A lower bound worked in full for PCl₂⁺ with P–Cl1 at 2.4 Å, (4e, 4o)

The model geometry is C2v, with these bond lengths in Å: each P–Cl 1.96. Angle: Cl1–P–Cl2 106°. From there P–Cl1 is set to 2.4 Å, the pieces moving rigidly. H is the Coulomb Hamiltonian of 4 electrons in the 4 natural orbitals of a ¹A′ CASSCF/cc-pVDZ solution, with 22 inner orbitals (18 a′, 4 a″) kept full.

Orbitals (Cs labels; main atomic weights):
1 (a″): π(P–Cl1); Cl1 3p 86%, P 3p 13%
2 (a′): σ(P–Cl1); Cl1 3p 64%, P 3p 33%
3 (a′): σ*(P–Cl1); P 3p 54%, Cl1 3p 33%
4 (a″): π*(P–Cl); P 3p 71%, Cl1 3p 12%

With E_pq = Σ_σ a†_pσ a_qσ, and leaving out the constant energy of the nuclei and inner orbitals, H = Σ h_pq E_pq + ½ Σ (pq|rs)(E_pq E_rs − δ_qr E_ps). The integrals below, rounded to whole millihartrees (mEh), define this finite model, whose lower bounds say nothing about the continuum. Those not related to them by permutation symmetry are zero.
h₁₁ = −1869, h₂₂ = −1868, h₃₃ = −1510, h₄₄ = −1382, h₁₄ = −213, h₂₃ = 239
(11|11) = 455, (22|22) = 411, (33|33) = 406, (44|44) = 355, (11|22) = 380, (11|33) = 350, (11|44) = 303, (22|33) = 391, (22|44) = 314, (33|44) = 340
(12|12) = 20, (13|13) = 15, (14|14) = 80, (23|23) = 123, (24|24) = 12, (34|34) = 19
(11|14) = 100, (11|23) = −95, (12|13) = −9, (12|24) = 2, (12|34) = −13, (13|24) = −8, (14|22) = 47, (14|23) = −80, (14|33) = 16, (14|44) = −18, (22|23) = −57, (23|33) = −7, (23|44) = 28, (24|34) = 6

Enclose its lowest singlet energy E by a trial state and a certificate short enough to check.

Energy bounds are rounded outwards (lower ones down, upper ones up), and floors on eigenvalues and the certificate's constant are rounded down. Gaps come from the printed energies.

The determinant Φ with occupations |2200⟩ has E₀ = 2h₁₁ + 2h₂₂ + (11|11) + (22|22) + 4(11|22) − 2(12|12) = −5128. These orthogonal functions have its spin:
E₃₂E₄₁Φ, with squared norm 4 and coupling to Φ −2(13|24) + 4(14|23) = −304
E₃₂²Φ/2, with coupling to Φ (23|23) = 123, lies −2h₂₂ + 2h₃₃ − (22|22) + (33|33) − 4(11|22) + 4(11|33) + 2(12|12) − 2(13|13) = 601 above it
E₄₁²Φ/2, with coupling to Φ (14|14) = 80
E₃₁²E₄₂²Φ/4, with coupling to Φ 0
E₃₂Φ, with squared norm 2 and coupling to Φ 2h₂₃ + 4(11|23) − 2(12|13) + 2(22|23) = 2
On Φ and these, H − E₀ has the lower triangle [0; −304, 2988; 123, −294, 601; 80, −294, 0, 626; 0, −304, 80, 123, 1427; 2, −204, 102, 0, 0, 812]. The coefficients 1, 0.08, −0.16, −0.09, 0.03, 0.03 give E ≤ −5128 − 53.7753/1.062 ≤ −5178.63. Full CI, which is numerically exact, gives E ≤ −5183.886, so the correlation energy E₀ − E is 55.886 mEh.

On 4 electrons, H is a sum over pairs of K = (h + h′)/3 + v, where h and h′ act on the pair's two electrons and v is their repulsion. A singlet has on average 3 singlet and 3 triplet pairs. Each costs at least K's lowest eigenvalue for its spin (the D condition). The normalized pair 11 has 2×(−1869)/3 + 455 = −791.0, and 12 has (−1869 − 1868)/3 + 380 ± 20. Here are K's blocks, as rounded lower triangles, each with a floor on its eigenvalues that was proved by exact elimination.
Singlet 11, 14, 22, 23, 33, 44: [−791.0; 41.0, −700.7; 20.0, 2.8, −834.3; −12.7, −21.0, 32.1, −612.0; 15.0, 0, 123.0, 102.8, −600.7; 80.0, −125.9, 12.0, 8.5, 19.0, −566.3] ≥ −889.8
Singlet 12, 13, 24, 34: [−845.7; −24.3, −761.3; −22.0, −93.0, −757.3; −88.0, −55.0, 113.7, −605.0] ≥ −890.3
Triplet 12, 13, 24, 34: [−885.7; −6.3, −791.3; 26.0, 67.0, −781.3; 72.0, 55.0, 101.7, −643.0] ≥ −910.1
Triplet 14, 23: [−860.7; −5.0, −858.0] ≥ −864.6
So E ≥ −3×890.3 − 3×910.1 = −5401.2, a gap of 389% of the correlation energy.

Holes give the Q condition. The full shell has the Fock elements F₁₁ = −1869 + 455 + 2×380 − 20 + 2×350 − 15 + 2×303 − 80 = 537, F₂₂ = −1868 + 411 + 2×380 − 20 + 2×391 − 123 + 2×314 − 12 = 558, F₃₃ = −1510 + 406 + 2×350 − 15 + 2×391 − 123 + 2×340 − 19 = 901, F₄₄ = −1382 + 355 + 2×303 − 80 + 2×314 − 12 + 2×340 − 19 = 776, F₁₄ = −7 and F₂₃ = 44, and the energy tr(h + F) = −3857. Its 4 holes have −F for h and the same repulsion, and form 3 singlet and 3 triplet pairs.
Singlet 11, 14, 22, 23, 33, 44: [97.0; 144.7, −54.7; 20.0, 2.8, 39.0; −12.7, −21.0, −101.4, 27.7; 15.0, 0, 123.0, −30.6, −194.7; 80.0, −22.2, 12.0, 8.5, 19.0, −162.3] ≥ −250.3
Singlet 12, 13, 24, 34: [35.0; −118.7, −114.3; 51.3, −93.0, −118.7; −88.0, 18.3, 19.3, −200.0] ≥ −240.0
Triplet 12, 13, 24, 34: [−5.0; −100.7, −144.3; −47.3, 67.0, −142.7; 72.0, −18.3, 7.3, −238.0] ≥ −262.1
Triplet 14, 23: [−214.7; −5.0, −218.3] ≥ −221.9
So E ≥ −3857 − 3×250.3 − 3×262.1 = −5394.2, a gap of 376%.

Subtracting squares first does better. Let γ_pq = ⟨E_pq⟩ and Γ_pq,rs = Σ_στ ⟨a†_pσ a†_qτ a_sτ a_rσ⟩ = Γ_qp,sr = Γ_rs,pq in a real state, so that ⟨H⟩ = Σ h_pq γ_pq + ½ Σ (pr|qs) Γ_pq,rs. ‖B‖² is ⟨B†B⟩ summed over any spin components, P†_pq = a†_p↑a†_q↓ + a†_q↑a†_p↓ (one term if p = q), and σ_pq = a†_p σ a_q with Pauli's matrices.
s₁ = ‖E₂₃ − 0.91E₁₄ − 0.41E₄₁ + 0.39E₃₂‖² = 0.1681γ₁₁ + 0.1521γ₂₂ + γ₃₃ + 0.8281γ₄₄ + 0.9962Γ₁₄,₄₁ + 1.1521Γ₂₃,₃₂ + 0.7462Γ₁₁,₄₄ − 1.5298Γ₁₂,₄₃ − 2.1398Γ₁₃,₄₂ + 0.78Γ₂₂,₃₃
s₂ = ‖P†₁₁ + 0.64P†₁₄ − 0.23P†₂₃ + 0.14P†₂₂‖² = 1.9446 − 1.4096γ₁₁ − 0.0725γ₂₂ − 0.0529γ₃₃ − 0.4096γ₄₄ − 1.28γ₁₄ + 0.0644γ₂₃ + 0.5Γ₁₁,₁₁ + 0.4096Γ₁₄,₁₄ + 0.4096Γ₁₄,₄₁ + 0.0098Γ₂₂,₂₂ + 0.0529Γ₂₃,₂₃ + 0.0529Γ₂₃,₃₂ + 1.28Γ₁₁,₁₄ + 0.14Γ₁₁,₂₂ − 0.46Γ₁₁,₂₃ + 0.1792Γ₁₄,₂₂ − 0.2944Γ₁₄,₂₃ − 0.2944Γ₁₄,₃₂ − 0.0644Γ₂₂,₂₃
s₃ = ‖σ₃₃ − 0.62σ₂₃ + 0.54σ₂₂‖² = 0.8748γ₂₂ + 4.1532γ₃₃ − 2.0088γ₂₃ − 0.8748Γ₂₂,₂₂ − 1.8488Γ₂₃,₂₃ − 2.5444Γ₂₃,₃₂ − 3Γ₃₃,₃₃ + 2.0088Γ₂₂,₂₃ + 3.72Γ₂₃,₃₃
s₄ = ‖E₂₃ + 0.51E₄₄ − 0.22E₄₁ + 0.2E₃₂‖² = 0.0484γ₁₁ + 0.04γ₂₂ + γ₃₃ + 0.2601γ₄₄ − 0.2244γ₁₄ + 0.0484Γ₁₄,₄₁ + 1.04Γ₂₃,₃₂ + 0.2601Γ₄₄,₄₄ − 0.44Γ₁₂,₄₃ − 0.088Γ₁₃,₄₂ − 0.2244Γ₁₄,₄₄ + 0.4Γ₂₂,₃₃ + 1.224Γ₂₄,₃₄
s₅ = ‖P†₁₁ + 0.32P†₁₄ + 0.13P†₄₄‖² = 1.2217 − 1.1024γ₁₁ − 0.1193γ₄₄ − 0.7232γ₁₄ + 0.5Γ₁₁,₁₁ + 0.1024Γ₁₄,₁₄ + 0.1024Γ₁₄,₄₁ + 0.00845Γ₄₄,₄₄ + 0.64Γ₁₁,₁₄ + 0.13Γ₁₁,₄₄ + 0.0832Γ₁₄,₄₄
s₆ = ‖E₁₂ − 0.86E₄₃ + 0.63E₂₁‖² = 0.3969γ₁₁ + γ₂₂ + 0.7396γ₃₃ + 1.3969Γ₁₂,₂₁ + 0.7396Γ₃₄,₄₃ + 1.26Γ₁₁,₂₂ − 1.72Γ₁₃,₂₄ − 1.0836Γ₁₄,₂₃
s₇ = ‖P†₁₃ − 0.73P†₁₂ − 0.47P†₂₄‖² = 3.5076 − 1.5329γ₁₁ − 0.7538γ₂₂ − γ₃₃ − 0.2209γ₄₄ − 0.6862γ₁₄ + 1.46γ₂₃ + 0.5329Γ₁₂,₁₂ + 0.5329Γ₁₂,₂₁ + Γ₁₃,₁₃ + Γ₁₃,₃₁ + 0.2209Γ₂₄,₂₄ + 0.2209Γ₂₄,₄₂ − 1.46Γ₁₂,₁₃ + 0.6862Γ₁₂,₂₄ − 1.46Γ₁₂,₃₁ + 0.6862Γ₁₂,₄₂ − 0.94Γ₁₃,₂₄ − 0.94Γ₁₃,₄₂
s₈ = ‖E₂₃ − 0.26E₄₁ + 0.19E₃₂ − 0.14E₁₁‖² = 0.0872γ₁₁ + 0.0361γ₂₂ + γ₃₃ + 0.0196Γ₁₁,₁₁ + 0.0676Γ₁₄,₄₁ + 1.0361Γ₂₃,₃₂ + 0.0728Γ₁₁,₁₄ − 0.3332Γ₁₂,₁₃ − 0.52Γ₁₂,₄₃ − 0.0988Γ₁₃,₄₂ + 0.38Γ₂₂,₃₃
s₉ = ‖E₁₄ − 0.26E₃₂ + 0.23E₄₁ + 0.16E₂₂‖² = 0.0529γ₁₁ + 0.0932γ₂₂ + γ₄₄ + 1.0529Γ₁₄,₄₁ + 0.0256Γ₂₂,₂₂ + 0.0676Γ₂₃,₃₂ + 0.46Γ₁₁,₄₄ + 0.3936Γ₁₂,₄₂ − 0.52Γ₁₂,₄₃ − 0.1196Γ₁₃,₄₂ − 0.0832Γ₂₂,₂₃

In ⟨H⟩ − 50s₁ − 51s₂ − 21.1s₃ − 103s₄ − 94s₅ − 6.9s₆ − 14.6s₇ − 23s₈ − 13s₉, these coefficients change:
constant: −1.9446×51 − 1.2217×94 − 3.5076×14.6 ≥ −265.23
γ₁₁: −1869 − 0.1681×50 + 1.4096×51 − 0.0484×103 + 1.1024×94 − 0.3969×6.9 + 1.5329×14.6 − 0.0872×23 − 0.0529×13 ≈ −1689.93
γ₂₂: −1868 − 0.1521×50 + 0.0725×51 − 0.8748×21.1 − 0.04×103 − 6.9 + 0.7538×14.6 − 0.0361×23 − 0.0932×13 ≈ −1892.42
γ₃₃: −1510 − 50 + 0.0529×51 − 4.1532×21.1 − 103 − 0.7396×6.9 + 14.6 − 23 ≈ −1761.44
γ₄₄: −1382 − 0.8281×50 + 0.4096×51 − 0.2601×103 + 0.1193×94 + 0.2209×14.6 − 13 ≈ −1427.87
γ₁₄: −426 + 1.28×51 + 0.2244×103 + 0.7232×94 + 0.6862×14.6 ≈ −259.61
γ₂₃: 478 − 0.0644×51 + 2.0088×21.1 − 1.46×14.6 ≈ 495.79
Γ₁₁,₁₁: 227.5 − 0.5×51 − 0.5×94 − 0.0196×23 ≈ 154.55
Γ₁₂,₁₂: 380 − 0.5329×14.6 ≈ 372.22
Γ₁₂,₂₁: 20 − 1.3969×6.9 − 0.5329×14.6 ≈ 2.58
Γ₁₃,₁₃: 350 − 14.6 = 335.4
Γ₁₃,₃₁: 15 − 14.6 = 0.4
Γ₁₄,₁₄: 303 − 0.4096×51 − 0.1024×94 ≈ 272.48
Γ₁₄,₄₁: 80 − 0.9962×50 − 0.4096×51 − 0.0484×103 − 0.1024×94 − 0.0676×23 − 1.0529×13 ≈ −20.55
Γ₂₂,₂₂: 205.5 − 0.0098×51 + 0.8748×21.1 − 0.0256×13 ≈ 223.13
Γ₂₃,₂₃: 391 − 0.0529×51 + 1.8488×21.1 ≈ 427.31
Γ₂₃,₃₂: 123 − 1.1521×50 − 0.0529×51 + 2.5444×21.1 − 1.04×103 − 1.0361×23 − 0.0676×13 ≈ −15.45
Γ₂₄,₂₄: 314 − 0.2209×14.6 ≈ 310.77
Γ₂₄,₄₂: 12 − 0.2209×14.6 ≈ 8.77
Γ₃₃,₃₃: 203 + 3×21.1 = 266.3
Γ₃₄,₄₃: 19 − 0.7396×6.9 ≈ 13.9
Γ₄₄,₄₄: 177.5 − 0.2601×103 − 0.00845×94 ≈ 149.92
Γ₁₁,₁₄: 200 − 1.28×51 − 0.64×94 − 0.0728×23 ≈ 72.89
Γ₁₁,₂₂: 20 − 0.14×51 − 1.26×6.9 ≈ 4.17
Γ₁₁,₂₃: −18 + 0.46×51 = 5.46
Γ₁₁,₄₄: 80 − 0.7462×50 − 0.13×94 − 0.46×13 = 24.49
Γ₁₂,₁₃: −190 + 1.46×14.6 + 0.3332×23 ≈ −161.02
Γ₁₂,₂₄: 4 − 0.6862×14.6 ≈ −6.02
Γ₁₂,₃₁: −18 + 1.46×14.6 ≈ 3.32
Γ₁₂,₄₂: 94 − 0.6862×14.6 − 0.3936×13 ≈ 78.86
Γ₁₂,₄₃: −160 + 1.5298×50 + 0.44×103 + 0.52×23 + 0.52×13 = −19.47
Γ₁₃,₂₄: −26 + 1.72×6.9 + 0.94×14.6 ≈ −0.41
Γ₁₃,₄₂: −160 + 2.1398×50 + 0.088×103 + 0.94×14.6 + 0.0988×23 + 0.1196×13 ≈ −26.39
Γ₁₄,₂₂: 4 − 0.1792×51 ≈ −5.14
Γ₁₄,₂₃: −26 + 0.2944×51 + 1.0836×6.9 ≈ −3.51
Γ₁₄,₃₂: −16 + 0.2944×51 ≈ −0.99
Γ₁₄,₄₄: −36 + 0.2244×103 − 0.0832×94 ≈ −20.71
Γ₂₂,₂₃: −114 + 0.0644×51 − 2.0088×21.1 + 0.0832×13 ≈ −152.02
Γ₂₂,₃₃: 123 − 0.78×50 − 0.4×103 − 0.38×23 = 34.06
Γ₂₃,₃₃: −14 − 3.72×21.1 ≈ −92.49
Γ₂₄,₃₄: 56 − 1.224×103 ≈ −70.07
Sharing each, unrounded, among its equal moments gives new integrals, and a new K.
Singlet 11, 14, 22, 23, 33, 44: [−817.52; −9.65, −787.33; 4.17, −3.63, −815.36; 3.86, −2.25, 9.36, −806.09; 15.00, 0, 34.06, 51.46, −641.69; 24.49, −75.83, 12.00, 8.49, 19.00, −652.08] ≥ −822.43
Singlet 12, 13, 24, 34: [−819.32; 3.78, −814.65; −6.84, −13.40, −787.21; −17.74, −27.27, 53.59, −709.20] ≥ −822.48
Triplet 12, 13, 24, 34: [−824.48; 0.46, −815.45; 0.83, 12.99, −804.76; 1.74, 27.27, 41.59, −737.00] ≥ −824.54
Triplet 14, 23: [−746.23; −1.26, −775.20] ≥ −775.26
So E ≥ −265.23 − 3×822.48 − 3×824.54 = −5206.29, a gap of 40%, and with the short trial state −5206.29 ≤ E ≤ −5178.63.

What each square buys, with the weights optimized afresh each time:
square | E ≥ with those up to it | E ≥ with all but it
s₁ | −5332.8 | −5295.4
s₂ | −5307.0 | −5226.8
s₃ | −5292.1 | −5265.1
s₄ | −5257.0 | −5255.4
s₅ | −5236.6 | −5239.0
s₆ | −5223.5 | −5229.1
s₇ | −5217.8 | −5218.9
s₈ | −5212.8 | −5214.4
s₉ | −5206.1 | −5212.8

A semidefinite program over all squares of aa, a†a† and a†a (DQG) certifies −5186.13 (a gap of 4.0%, in 0.04 s). Adding T1 and T2′, the sums of two squares of cubic operators whose three-electron terms cancel, gives −5184.458 (a gap of 1.0%, in 0.1 s).